A local average in the hard-core lattice gas on a three-dimensional net with coordination 5

The infinite net has sites A, B, C and D in each cell (x,y,z). The bonds are A–B, A–C, A–C(0,1,0), A–C(0,0,−1), A–D(1,0,−1), B–C(−1,1,0), B–D, B–D(0,1,0), B–D(0,1,−1), C–D and their translates, where a bare letter means cell 0. Each site holds n = 0 or 1 particles. The Boltzmann weight has a factor (1 − nᵢnⱼ) for each bond and (2/3)^nᵢ for each site. Bound ⟨nᵢ⟩ on site A, averaged over the lattice's symmetries, in any periodic Gibbs state.

Bounds are rounded outwards (lower ones down, upper ones up), and the gaps between them come from the printed numbers.

Averaging over lattice symmetries keeps a state Gibbs. In a Gibbs state any finite set of free sites has Boltzmann probabilities given its boundary (the Dobrushin–Lanford–Ruelle equations), but the boundary's distribution is unknown. So any quantity's average lies between its least and greatest conditional mean, and terms that average to zero by symmetry may be added to it first. The tables give these conditional means, with one boundary state for each distinct row of means, and in each ⟨X⟩ is the wanted average. Boundary states that break an exclusion, or leave the free sites no allowed state, cannot occur and are left out.

Let site 0 = A be free, with the boundary 1 = B, 2 = C, 3 = C(0,1,0), 4 = C(0,0,−1), 5 = D(1,0,−1). Take X = n₀ and Y = (n₁ + n₂ + n₃ + n₄ + n₅)/5. By symmetry ⟨X⟩ = ⟨Y⟩.
boundary | odds 0:1 | X | Y | X − (2/3)(X − Y) | X − (2/7)(X − Y)
00000 | 3:2 | 2/5 | 0 | 2/15 | 2/7
00001 | 1:0 | 0 | 1/5 | 2/15 | 0.057
00011 | 1:0 | 0 | 2/5 | 0.267 | 0.114
00111 | 1:0 | 0 | 3/5 | 0.400 | 0.171
01111 | 1:0 | 0 | 4/5 | 0.533 | 0.229
11111 | 1:0 | 0 | 1 | 0.667 | 2/7
X − (2/3)(X − Y) is least at 00000 and 00001, so ⟨X⟩ ≥ 2/15. X − (2/7)(X − Y) is greatest at 00000 and 11111, so ⟨X⟩ ≤ 2/7.

Let sites 0 = A and 1 = C be free, with the boundary 2 = B, 3 = C(0,1,0), 4 = C(0,0,−1), 5 = D(1,0,−1), 6 = A(0,−1,0), 7 = A(0,0,1), 8 = B(1,−1,0), 9 = D. Take X = (n₀ + n₁)/2, Y = (n₂ + n₃ + n₄ + n₅ + n₆ + n₇ + n₈ + n₉)/8, V = (n₀n₈ + n₀n₉ + n₁n₂ + n₁n₅)/4 and W = (n₂n₃ + n₄n₅ + n₆n₉ + n₇n₈)/4. By symmetry ⟨X⟩ = ⟨Y⟩ and ⟨V⟩ = ⟨W⟩.
boundary | odds 00:01:10 | X | Y | V | W | X − (8/15)(X − Y) + (4/15)(V − W) | X − (1/5)(X − Y) + (1/10)(V − W)
00000000 | 3:2:2 | 2/7 | 0 | 0 | 0 | 2/15 | 0.229
00000001 | 3:0:2 | 1/5 | 1/8 | 1/10 | 0 | 0.187 | 0.195
00000011 | 3:0:2 | 1/5 | 1/4 | 1/5 | 0 | 0.280 | 23/100
00000100 | 3:0:2 | 1/5 | 1/8 | 0 | 0 | 0.160 | 0.185
00000101 | 3:0:2 | 1/5 | 1/4 | 1/10 | 0 | 0.253 | 0.220
00000110 | 3:0:2 | 1/5 | 1/4 | 1/10 | 1/4 | 0.187 | 0.195
00000111 | 3:0:2 | 1/5 | 3/8 | 1/5 | 1/4 | 0.280 | 23/100
00001100 | 3:0:2 | 1/5 | 1/4 | 0 | 0 | 0.227 | 0.210
00001101 | 3:0:2 | 1/5 | 3/8 | 1/10 | 1/4 | 0.253 | 0.220
00001111 | 3:0:2 | 1/5 | 1/2 | 1/5 | 1/2 | 0.280 | 23/100
00010001 | 1:0:0 | 0 | 1/4 | 0 | 0 | 2/15 | 0.050
00010101 | 1:0:0 | 0 | 3/8 | 0 | 0 | 0.200 | 0.075
00011001 | 1:0:0 | 0 | 3/8 | 0 | 1/4 | 2/15 | 0.050
00011101 | 1:0:0 | 0 | 1/2 | 0 | 1/4 | 0.200 | 0.075
00101111 | 1:0:0 | 0 | 5/8 | 0 | 1/2 | 0.200 | 0.075
00111001 | 1:0:0 | 0 | 1/2 | 0 | 1/2 | 2/15 | 0.050
01010101 | 1:0:0 | 0 | 1/2 | 0 | 0 | 0.267 | 0.100
01011101 | 1:0:0 | 0 | 5/8 | 0 | 1/4 | 0.267 | 0.100
01101111 | 1:0:0 | 0 | 3/4 | 0 | 1/2 | 0.267 | 0.100
X − (8/15)(X − Y) + (4/15)(V − W) is least at 00000000, 00010001 and two other rows, so ⟨X⟩ ≥ 2/15. X − (1/5)(X − Y) + (1/10)(V − W) is greatest at 00000011, 00000111 and 00001111, so ⟨X⟩ ≤ 23/100.

Using every such identity gives a linear program for the boundary states' probabilities. Each row below adds one set of free sites, which replaces any that it contains. Gaps are relative to |⟨nᵢ⟩|, which is 0.177 at the Monte Carlo estimate.
region added | unknowns | ⟨nᵢ⟩ ≥ | ⟨nᵢ⟩ ≤ | gap | time
each single site | 20 | 0.133 | 0.286 | 86% | 0.01 s
A, C | 43 | 0.133 | 0.225 | 52% | <0.01 s
A, B | 121 | 0.133 | 0.214 | 46% | 0.03 s
C(0,0,−1), A | 221 | 0.133 | 0.209 | 43% | 0.07 s
A, B, C | 676 | 0.151 | 0.209 | 33% | 0.3 s
A, B, C(0,1,0) | 1,344 | 0.157 | 0.209 | 29% | 2 s
B(1,−1,0), A, B, C | 1,944 | 0.157 | 0.203 | 26% | 4 s

In row 5, the range is [0.000, 0.401] from one region and its own symmetries alone, [0.138, 0.225] with identities between single sites and [0.151, 0.211] with those between pairs. The largest shifts, in total variation, that each neighbour alone can cause in a site's distribution sum to as much as 5×2/5 = 2.00, so Dobrushin's criterion does not apply. With the weight (2/3)^(nᵢ) changed to w^(nᵢ), row 5 gives [0.120, 0.142] at w = 1/3, [0.138, 0.179] at w = 1/2, [0.158, 0.229] at w = 4/5 and [0.161, 0.239] at w = 7/8.